Local energies of the spin-1 XYZ bond-alternating chain

Each cell n ∈ ℤ has spins aₙ and bₙ of length 1 (ħ = 1), and

H = Σₙ [−aˣₙbˣₙ − 0.5 aʸₙbʸₙ + 0.5 aᶻₙbᶻₙ − 2 bˣₙaˣₙ₊₁ − bʸₙaʸₙ₊₁ + bᶻₙaᶻₙ₊₁].

Bound the ground-state energy per cell, e, by Barta's inequality with Jastrow functions.

Bounds are rounded outwards (lower ones down, upper ones and ⟨H⟩ up), but a fraction's decimal after ≈ is rounded to the nearest. Gaps come from the printed bounds.

No off-diagonal element in the z basis is positive. The ground state is then nonnegative, so for any ψ > 0, e is an average of the local energy Hψ/ψ per cell over configurations, and at least its minimum. For spins of length s and z component m, put ψ = φ Π √binomial(2s, s + m). A step from m to m ± 1 then contributes s ∓ m in place of a square root. A pattern lists the sites in the order a₁, b₁, a₂, … and repeats. In patterns, +, 0 and − are m = 1, 0 and −1.

For φ = 1 the local energy is 0 on ++, −3 on +0, −6 on +−, −1.5 on +++0, −4 on ++−− and −4.5 on +0+−, and a search of all patterns finds nothing lower than −6.

For φ = Πₙ u^((aᶻₙ)² + (bᶻₙ)²), lowering aᶻₙ and lowering bᶻₙ multiplies φ by u^(−2aᶻₙ − 2bᶻₙ + 2); lowering aᶻₙ and raising bᶻₙ, by u^(−2aᶻₙ + 2bᶻₙ + 2); lowering bᶻₙ and lowering aᶻₙ₊₁, by u^(−2bᶻₙ − 2aᶻₙ₊₁ + 2); lowering bᶻₙ and raising aᶻₙ₊₁, by u^(−2bᶻₙ + 2aᶻₙ₊₁ + 2) (with the values before the move).

pattern | local energy | at u = 11/9
++ | 1.5 − 1.5u⁻² | 0.4959
+0 | −3 | −3.0000
+− | −1.5 − 4.5u⁻² | −4.5124
00 | −3u² | −4.4815
+00− | −1.5 − 1.5u⁻² − u² | −3.9980

Each piece of the local energy depends on at most two consecutive spins, so a configuration is a path through overlapping words, and the lowest is a cycle. The table shows a few, including the lowest from a search of them all, the pattern +−, so e ≥ −546/121 ≈ −4.5124.

For φ = Πₙ u^(aᶻₙbᶻₙ) v^(bᶻₙaᶻₙ₊₁), lowering aᶻₙ and lowering bᶻₙ multiplies φ by u^(−aᶻₙ − bᶻₙ + 1) v^(−bᶻₙ₋₁ − aᶻₙ₊₁); lowering aᶻₙ and raising bᶻₙ, by u^(aᶻₙ − bᶻₙ − 1) v^(−bᶻₙ₋₁ + aᶻₙ₊₁); lowering bᶻₙ and lowering aᶻₙ₊₁, by u^(−aᶻₙ − bᶻₙ₊₁) v^(−bᶻₙ − aᶻₙ₊₁ + 1); lowering bᶻₙ and raising aᶻₙ₊₁, by u^(−aᶻₙ + bᶻₙ₊₁) v^(bᶻₙ − aᶻₙ₊₁ − 1).

pattern | local energy | at u = 6/7, v = 11/16
++ | 1.5 − u⁻²v⁻¹ − 0.5u⁻¹v⁻² | −1.7140
+0 | −0.5u⁻¹ − 0.25v⁻¹ − 0.75v − 1.5u | −2.7483
+− | −1.5 − 1.5uv² − 3u²v | −3.62301
00 | −0.75u⁻¹ − 1.5v⁻¹ − 0.5v − 0.25u | −3.6149
++−− | −0.5 − 3u⁻²v − 0.5u⁻¹v² | −3.5830
+−−+ | 0.5 − 1.5uv⁻² − u²v⁻¹ | −3.2888

With words of four spins, the search finds no cycle below the pattern +−, so e ≥ −3.6231.

A matrix-product state of bond dimension 32 gives e ≤ −3.310. Each row below optimizes one factor for every product of z components of its type and of even degree. Distances count places in the order above. The factors printed above were simplified, so a row of the same type can do better. A gap is the distance to −3.310 as a fraction of |e| ≈ 3.310.

products | factors | e ≥ | gap | some lowest patterns | ⟨H⟩ in ψ | time
one site | 2 | −4.50001 | 36% | +−, 00, −+ | −2.87999 | 0.01 s
pairs, distance ≤ 1 | 4 | −3.582 | 8.2% | +−, 00, −+ | −3.282 | 0.04 s
pairs, distance ≤ 2 | 6 | −3.540 | 6.9% | ++, +−, 00 | −3.297 | 0.02 s
pairs, distance ≤ 3 | 8 | −3.507 | 6.0% | ++, +−, 00 | −3.294 | 0.1 s
degree ≤ 4, distance ≤ 1 | 6 | −3.535 | 6.8% | +−, 00, −+ | −3.284 | 0.02 s
degree ≤ 4, distance ≤ 2 | 16 | −3.445 | 4.1% | ++, +−, 00 | −3.3017 | 0.07 s

So local energies and that state give −3.445 ≤ e ≤ −3.310. The lower bound comes from the optimized factors of the row “degree ≤ 4, distance ≤ 2”, by a separate certificate that is not printed. For comparison, locally translation-invariant density matrices on five spins give e ≥ −3.322 (0.4 s), a gap of 0.012, which is 11 times narrower than the 0.135 of local energies. Altogether, with those density matrices, −3.322 ≤ e ≤ −3.310.